A donor in a parabolic well

The confinement has ω_z = 4. In effective atomic units and without spin, H = ½p² + 8z² − 1/r. Enclose E, the lowest level with L_z = m = 1 and odd parity under z → −z, in the 3D continuum.

Bounds, including intermediate ones, are rounded outwards (lower ones down, upper ones up). Gaps and percentages come from the printed numbers.

Expanded, H = H₀ − 1/r with H₀ = ½p² + 8z². Its spectrum in the sector starts at E₀ = 1.5·4 = 6.

Dropping the harmonic terms leaves the Coulomb level n = 3, so E ≥ −1/18. Giving 0.065p² to the attraction puts its level n = 3 at −(1/18)/0.13. Then H₀ − 0.065p² starts at 6·√0.87 ≥ 5.5964. Together, E ≥ 5.1690. From above, the trial function r² e^(−λr) with nℓ = 3d has ⟨H⟩ = 0.5λ² − (1/3)λ + 48/λ², and λ = 3.2 gives E ≤ 8.7409.

To prove E ≥ ε, show that H − ε has no negative eigenvalue. For a share t of the kinetic energy, write H − ε = [t(p² + λ²)/2 − 1/r] + W. The bracket is diagonal in the Sturmians, which are Coulomb functions with the common exponent λ and ⟨1/r⟩ = 1. Its entries are tλn − 1, with n = radial nodes + ℓ + 1, so only the first few are negative. If W ≥ 0, then W ≥ WP(PWP)⁻¹PW for any projector P (Aronszajn), and with P on a few Sturmians that leaves a finite matrix. For one function φ, with w = ⟨s, Wφ⟩ on each Sturmian s, the determinant changes sign, so that one negative eigenvalue is lifted, if ⟨φ, Wφ⟩ + Σw²/(tλn − 1) < 0. Sturmians left out of a table have w = 0.

Take t = 0.075, λ = 3.5 and ε = 5.31. Then H₀ − 0.0375p² starts at 6·√0.925 ≥ 5.7706. That is at least ε + tλ²/2 = 5.769375, so W ≥ 0. For the single Sturmian φ with nℓ = 3d,
  Wφ = [9.7125/r − 11.435 + 8z²]φ.
The table has each operator's element between s and φ at λ = 1. By scaling, w is their sum with the weights −11.435/3.5 ≈ −3.2671 and 8/3.5³ ≈ 0.18659, plus 9.7125 for s = φ.
s (nℓ) | overlap | z² | w | tλn − 1 | w²/(tλn − 1)
3d | 3 | 18 | 3.270 | −0.2125 | −50.32
4d | −√6/2 | −9√6 | −0.1121 | 0.05 | 0.2513
5d | 0 | 18√21/7 | 2.199 | 0.3125 | 15.47
5g | 0 | 30√14/7 | 2.992 | 0.3125 | 28.65
6d | 0 | −9√14/14 | −0.4488 | 0.575 | 0.3503
6g | 0 | −6√35/7 | −0.9462 | 0.575 | 1.557
The last column and ⟨φ, Wφ⟩ = 3.270 add up to −0.77 < 0. That lifts the bracket's only negative entry, so E ≥ 5.31.

Now P takes all Sturmians with n ≤ N. The upper bound is Rayleigh–Ritz's in the same shells, with its own λ, and both are checked in interval arithmetic.
N | functions | λ | t | lower | upper | gap/binding | seconds, given λ
3 | 1 | 3.5 | 0.075 | 5.31 | 8.9 | 18 | 0.008
4 | 2 | 2.8 | 0.091 | 5.35 | 8.4 | 16 | 0.008
5 | 4 | 4 | 0.052 | 5.42 | 7.1 | 8.6 | 0.008
7 | 9 | 4 | 0.045 | 5.50 | 6.49 | 5.1 | 0.01
9 | 16 | 5 | 0.029 | 5.54 | 6.23 | 3.5 | 0.01
12 | 30 | 4 | 0.034 | 5.59 | 6.07 | 2.5 | 0.01
16 | 56 | 5 | 0.021 | 5.65 | 5.94 | 1.5 | 0.01
22 | 110 | 5 | 0.018 | 5.720 | 5.852 | 0.68 | 0.02
30 | 210 | 5 | 0.015 | 5.757 | 5.818 | 0.31 | 0.07
42 | 420 | 6 | 0.0099 | 5.791 | 5.8065 | 0.079 | 0.2
53 | 676 | 6 | 0.0094 | 5.8004 | 5.8045 | 0.021 | 1
The binding energy obeys 0.1955 ≤ E₀ − E ≤ 0.1996, and relative gaps use its lower end. The earlier lower bounds fall short of the best upper one by 3000% (free atom), 325% (shared kinetic energy) and 253% (one-function projection).

Keeping only the lowest angular momenta, at N = 30 and the same λ, with t searched afresh:
max ℓ | its weight in ψ at N = 53 (uncertified) | lower | upper
2 | 0.1805 | 5.30 | 8.2
4 | 0.2201 | 5.44 | 7.0
6 | 0.1864 | 5.51 | 6.45
8 | 0.1379 | 5.56 | 6.21
10 | 0.0955 | 5.61 | 6.07

The best Ritz function's moments (uncertified), with the first trial's in brackets, are ⟨1/r⟩ ≈ 0.363 (1.07), ⟨x² + y²⟩ ≈ 13.8 (0.781) and ⟨z²⟩ ≈ 0.374 (0.586).

Other levels, bounded the same way:
sector | level | lower | upper | level − E ≥ | ≤
m = 0, even in z | 1 | 1.03713 | 1.03714 | −4.76737 | −4.76326
m = 0, odd in z | 1 | 5.35878 | 5.35881 | −0.44572 | −0.44159
m = 1, even in z | 1 | 1.7853 | 1.7899 | −4.0192 | −4.0105

Varying a factor on the confining frequencies:
factor | E₀ | binding at least | at most
0.3 | 1.8 | 0.17252 | 0.17264
0.7 | 4.2 | 0.1892 | 0.1943
1 | 6 | 0.1955 | 0.1996